Pairing of 6 active neutrons in orbits of a spherical Nilsson potential: quasi-spin bounds

Above a frozen core, the model keeps four levels (0p1/2, 0d5/2, 1s1/2, 0d3/2) at ε = 0, 5.9, 7.8, 8.3 MeV, with room for Ω = 1, 3, 1, 2 time-reversed pairs. All 6 neutrons are paired (seniority 0). With p_j pairs in level j, and S₊ = Σ S_j₊ creating a pair in any state,
H = 11.8 p₂ + 15.6 p₃ + 16.6 p₄ − G S₊S₋, G = 6 MeV.
Bound the lowest energy E in this sector.

Bounds are rounded outwards (lower ones down, upper ones up), and the terms that go into them to the safe side. Gaps come from the printed numbers, unless stated otherwise.

The levels are quasi-spins 1/2, 3/2, 1/2, 1, with S_j₊S_j₋ = p_j(Ω_j − p_j + 1). The Fermi sea p = (1, 2, 0, 0) gives E ≤ 23.6 − 6·(1·1 + 2·2) = −6.4. The total quasi-spin is ≤ 7/2, so its Casimir gives S₊S₋ ≤ 3·5 = 15 and E ≥ 23.6 − 6·15 = −66.4. The state φ that attains 15 fills each level to 3/7, and has energy (3/7)·84.2 − 90 ≤ −53.9.

Cauchy–Schwarz. With weights w = 0.21, 0.38, 0.14, 0.27 of sum 1, S₊S₋ ≤ Σ S_j₊S_j₋/w_j, so H ≥ Σ f_j(p_j) with convex f_j:
f₁ = −(6/0.21) p(2 − p), increments −28.6
f₂ = 11.8 p − (6/0.38) p(4 − p), increments −35.6, −4.0, 27.6
f₃ = 15.6 p − (6/0.14) p(2 − p), increments −27.3
f₄ = 16.6 p − (6/0.27) p(3 − p), increments −27.8, 16.6
The 3 smallest increments end at −27.8 (next: −27.3) and give p = (1, 1, 0, 1), so E ≥ −28.58 − 35.57 + 0 − 27.85 ≥ −92.0.

Two-level pieces. Write H as a sum of three pieces, each with one step of the spectrum and a share of G, so that E is at least the sum of their minima. With q pairs above level k, a piece is tridiagonal in q, for two quasi-spins that Perron–Frobenius makes maximal.
k | piece | quasi-spins | q | lowest ≥
1 | 11.8 q − 3.84 S₊S₋ | 1/2, 3 | 2 to 3 | −28.545
2 | 3.8 q − 1.74 S₊S₋ | 2, 3/2 | 0 to 3 | −21.790
3 | 1 q − 0.42 S₊S₋ | 5/2, 1 | 0 to 2 | −5.577
Piece 1 has diagonal (−18.64, −10.68) and off-diagonal −3.84·(√12). Shifted by 28.545, its pivots are 9.91, 0.00057 > 0.
Piece 2 has diagonal (−10.44, −11.86, −6.32, 6.18) and off-diagonal −1.74·(√18, √24, √12). Shifted by 21.790, its pivots are 11.4, 5.13, 1.30, 0.059 > 0.
Piece 3 has diagonal (−3.78, −3.2, −0.94) and off-diagonal −0.42·(√18, 4). Shifted by 5.577, its pivots are 1.80, 0.610, 0.011 > 0.
Summing all three, E ≥ −55.92.

Schur complement. The state φ draws 3 of 7 places without replacement, so its energy variance is (3·4/6)·[1212.2/7 − (84.2/7)²] ≤ 56.97. Orthogonal to φ the quasi-spin is ≤ 5/2, so S₊S₋ ≤ 2·4 and H ≥ 23.6 − 6·8 = −24.4. With φ's energy rounded down, the lower root of (−53.915 − E)(−24.4 − E) = 56.97 gives E ≥ −55.734.

Barta. No off-diagonal element of H is positive, so E is at least the least local energy Hψ/ψ of any ψ > 0. With the amplitude Π x_j^p_j on each placement of the 3 pairs, Hψ/ψ = Σ 2ε_j p_j − G[3 + (Σ p_j/x_j)(Σ (Ω_j − p_j) x_j)]. For x = 1, 0.7458, 0.683, 0.6705, the five lowest of the 11 fillings p and the highest are
(1, 2, 0, 0): 23.6 − 6·(3 + 3.68169·2.7698) ≥ −55.586
(0, 3, 0, 0): 35.4 − 6·(3 + 4.02253·3.024) ≥ −55.585
(0, 2, 1, 0): 39.2 − 6·(3 + 4.14582·3.0868) ≥ −55.584
(0, 0, 1, 2): 48.8 − 6·(3 + 4.44698·3.2374) ≥ −55.580
(0, 1, 1, 1): 44 − 6·(3 + 4.2964·3.1621) ≥ −55.514
(1, 0, 0, 2): 33.2 − 6·(3 + 3.98285·2.9204) ≥ −54.590
So E ≥ −55.586.

The projected BCS state (S₁₊ + 0.75 S₂₊ + 0.69 S₃₊ + 0.67 S₄₊)³|0⟩/3! has a squared norm of about 6.54, the t³ coefficient of (1 + t) (1 + 0.5625 t)³ (1 + 0.4761 t) (1 + 0.4489 t)². It has ⟨p⟩ ≈ 0.596, 1.29, 0.382, 0.733 and, from unrounded values, Σ 2ε_j⟨p_j⟩ ≤ 33.3371 and ⟨S₊S₋⟩ ≥ 14.77096, so E ≤ 33.3371 − 6·14.77096 ≤ −55.288. Barta's least and greatest local energies Hψ/ψ for a converged ψ > 0 (11 components, 10 ms) give −55.290 ≤ E ≤ −55.289, with ⟨p⟩ ≈ 0.595, 1.29, 0.380, 0.734. That upper bound is a gain of 48.889 MeV on the sea, of which this projected state misses 0.0020%.

The column G = 6 gives the gap from each lower bound above to −55.289, as a share of that gain. The other two use their own gains, and retuned, unrounded bounds.
method | G = 1.5 | G = 6 | G = 24 | time
Casimir | 108% | 23% | 5.3% | <1 ms
Cauchy–Schwarz | 148% | 75% | 61% | 20 ms
two-level pieces | 21% | 1.3% | 0.070% | 30 ms
Schur | 54% | 0.91% | 0.010% | <1 ms
Barta | 8.3% | 0.61% | 0.030% | 7 ms